Two-mode Dicke model of 4 + 50 qubits

Qubits with Pauli matrices X, Y, Z form groups of N = 4 and 50, and Σₛ sums over group s. They couple to two untruncated modes through q = a + a†, q′ = b + b† and yₛ = ΣₛXᵢ/√Nₛ. In units of a's quantum,
H = a†a + 2.25b†b + 0.25Σ₁Zᵢ + 2Σ₂Zᵢ + 0.3qy₁ + 0.4qy₂ − 0.2q′y₁ + 0.2q′y₂.
Enclose the ground energy E over all spin sectors, and ⟨q²⟩.

Bounds and percentage ranges are rounded outwards (lower ends down, upper ends up), and product states' energies are rounded up. Gaps and percentage errors come from the printed numbers.

With |A|² = A†A, a†a = |a − a†|²/4 + q²/4 − 1/2, so the commuting coordinates x = (q, q′, y₁, y₂) have the potential xᵀKx/4, with K = [1, 0, 0.6, 0.8; 0, 2.25, −0.4, 0.4; 0.6, −0.4, 0, 0; 0.8, 0.4, 0, 0]. The qubits' splittings are Δ = 0.5, 4. If each group were an oscillator (Holstein–Primakoff), the squared frequencies would be the eigenvalues of diag(1, 2.25, 0.5, 4)(K + diag(0, 0, 0.5, 4)), so z⁴ − 22.3125z³ + 103.218125z² − 84.264375z + 0.6012 = 0 and z ≈ 0.00720, 1.03, 4.98, 16.3. The unrounded roots estimate E as (Σ√z − 7.75)/2 − 101 ≈ −101.1911. A product state with ⟨X⟩ = 0, 0, and each mode in its best Gaussian state, gives E ≤ −101.0000. Ritz's method on 18480 permutation-symmetric states about it gives E ≤ −101.1472, a gain of C ≈ 0.147.

From below, subtract |A|²/4 for one operator A on each mode and each qubit, as if the ground state were a Gaussian in x.
For a: A = (a − a†) + 0.893q − 0.004q′ + 0.482y₁ + 0.164y₂. Its commutator leaves (0.893 − 1)/2 = −0.0535.
For b: A = 1.5(b − b†) − 0.006q + 1.491q′ − 0.227y₁ + 0.096y₂. Its commutator leaves (2.2365 − 2.25)/2 = −0.00675.
For a qubit of group 1: A = −icY + 0.789(X − y₁/√4) + (0.304q − 0.095q′ + 0.578y₁ − 0.008y₂)/√4. Its own X has the weight 0.789 + (0.578 − 0.789)/4 = 0.73625, so c = 0.5/0.73625 ≈ 0.67912 makes the commutator supply 0.25Z. In the sum over the group, Σ(X − y/√N)² = N − y² and its cross terms cancel, so the group costs 4(c² + 0.789²)/4 ≤ 1.0838.
For a qubit of group 2: A = −icY + 2.002(X − y₂/√50) + (0.329q + 0.128q′ − 0.026y₁ + 1.991y₂)/√50. Its own X has the weight 2.002 + (1.991 − 2.002)/50 = 2.00178, so c = 4/2.00178 ≈ 1.998222, and the cost is 50(c² + 2.002²)/4 ≤ 100.0112.
Let W's rows be the linear forms in x that end each A. What is left of K is
K + diag(0, 0, 0.789², 2.002²) − WᵀW = [0.001858, −0.000714, 0.001054, 0.001517; −0.000714, 0.001494, −0.001377, 0.001912; 0.001054, −0.001377, 0.003908, −0.000866; 0.001517, 0.001912, −0.000866, 0.007747].
That is positive semidefinite, with the nonzero pivots 0.0019, 0.0012, 0.0025, 0.0014, so E ≥ −0.0535 − 0.00675 − 1.0838 − 100.0112 = −101.15525.

With more digits, and with parts of W left out:
restriction | lower bound | gap/C | time
no x in the modes' A (adiabatic) | −102.626 | 10 | 10 ms
W diagonal | −102.131 | 6.7 | 20 ms
no q or q′ in the qubits' A | −101.334 | 1.3 | 20 ms
no y in the modes' A | −101.354 | 1.4 | 20 ms
no restriction | −101.1513 | 0.028 | 20 ms
The oscillator estimate is too low by 27% to 30% of C.

Re-optimized squares give H + 0.05q² ≥ −101.0785 and H − 0.05q² ≥ −101.2514. Subtracting E ≤ −101.1472 and dividing shows 1.374 ≤ ⟨q²⟩ ≤ 2.084 in the ground state, where a's vacuum has 1.

With one thing changed, and C taken afresh in each row:
change | product state's ⟨X⟩ | its energy | oscillator estimate | E | gap/C
mode–qubit couplings × 0.25 | 0, 0 | −101.0000000 | −101.0071671 | [−101.0071528, −101.0071481] | 6.6e-4
× 0.5 | 0, 0 | −101.000000 | −101.030154 | [−101.029820, −101.029762] | 0.0019
× 0.75 | 0, 0 | −101.00000 | −101.07567 | [−101.07280, −101.07230] | 0.0069
× 1.5 | 0.925, 0.1 | −101.510 | unstable | [−101.712, −101.646] | 0.49
× 2 | 0.991, 0.329 | −103.879 | unstable | [−104.113, −104.047] | 0.39
each N × 4 | 0, 0 | −404.0000 | −404.1911 | [−404.1711, −404.1666] | 0.027
each N × 20 | 0, 0 | −2020.0000 | −2020.1911 | [−2020.1844, −2020.1812] | 0.018